Sums of squares for a spin-½ chain with XIZ, YY, ZX and X terms

Each site n ∈ ℤ has a spin ½, with Pauli matrices Xₙ, Yₙ, Zₙ, and

H = Σₙ [−XₙZₙ₊₂ − 2 YₙYₙ₊₁ − 1.5 ZₙXₙ₊₁ − Xₙ].

Bound the ground-state energy per site, e, by writing H as a constant plus squares.

Bounds are rounded outwards (lower ones down, upper ones up), but values after ≈ are rounded to the nearest. Gaps come from the printed numbers.

Term by term, e ≥ −5.5. Anticommuting terms do better, with a term shared among its translates where that helps: (−2Y₁Y₂ − 1.5Z₂X₃ − X₂)² = 7.25 and (−0.5X₁Z₃ − 0.5X₃Z₅)² = 0.5, so e ≥ −√7.25 − √0.5 ≥ −3.400.

A square A†A has a nonnegative mean, and a Pauli string's lies in [−1, 1]. Write ≃ for equality once summed over translates.
A = 12 − 4X₂ − 8Y₁Y₂ − 6Z₂X₃ − 4X₁Z₃ − X₂X₃Z₄ has A†A = 277 − 96X₂ − 192Y₁Y₂ − 144Z₂X₃ + 8X₃Z₄ − 96X₁Z₃ + 32X₁X₂Z₃ − 24X₂X₃Z₄ ≃ 277 − 96X₁ + 8X₁Z₂ − 192Y₁Y₂ − 144Z₁X₂ − 96X₁Z₃ + 8X₁X₂Z₃.
The summand of H is then ≃ (1/96) A†A − 277/96 − (1/12) X₁Z₂ − (1/12) X₁X₂Z₃, so e ≥ −277/96 − 1/12 − 1/12 = −293/96 ≈ −3.0521.

Matrix-product states of bond dimension χ give e ≤ −2.694 (χ = 2), −2.725 (χ = 4) and −2.726 (χ = 8 to 32). The best product state found has −2.205, which puts the correlation energy at about 0.521. Gaps to −2.726 below are fractions of that.

A semidefinite program finds the best squares built from all strings, of limited length, in a window of sites, with leftover terms of H bounded by their size:

most factors | most sites spanned | window | strings | e ≥ | gap | time
1 | 1 | 4 | 13 | −4.50001 | 341% | 0.02 s
1 | 1 | 12 | 37 | −4.50001 | 341% | 0.03 s
2 | 2 | 4 | 40 | −2.871 | 28% | 0.05 s
2 | 2 | 10 | 112 | −2.760 | 6.5% | 0.5 s
2 | 3 | 6 | 100 | −2.763 | 7.1% | 0.3 s
3 | 3 | 4 | 112 | −2.871 | 28% | 0.2 s
3 | 3 | 6 | 208 | −2.758 | 6.1% | 3 s
2 | 3 | 10 | 184 | −2.737 | 2.1% | 3 s

So −2.737 ≤ e ≤ −2.726. The lower bound comes from the row (2, 3, 10), by a separate certificate that is not printed. The row (2, 2, 10) falls from −2.760 to −2.885 when the squares may not use Zₙ anywhere, −2.876 without Xₙ, −2.809 without Yₙ, −2.806 without XₙYₙ₊₁, −2.801 without YₙZₙ₊₁, −2.786 without ZₙYₙ₊₁, −2.784 without YₙXₙ₊₁ and −2.766 without XₙZₙ₊₁. Other strings, which it uses no more than these, were not tested.

uncertified mean | best row's optimum | trial state
XₙZₙ₊₂ | 0.321 | 0.321
YₙYₙ₊₁ | 0.543 | 0.522
ZₙXₙ₊₁ | 0.522 | 0.529
Xₙ | 0.547 | 0.569
XₙZₙ₊₁ | 0.508 | 0.517
XₙXₙ₊₁Zₙ₊₂ | 0.396 | 0.410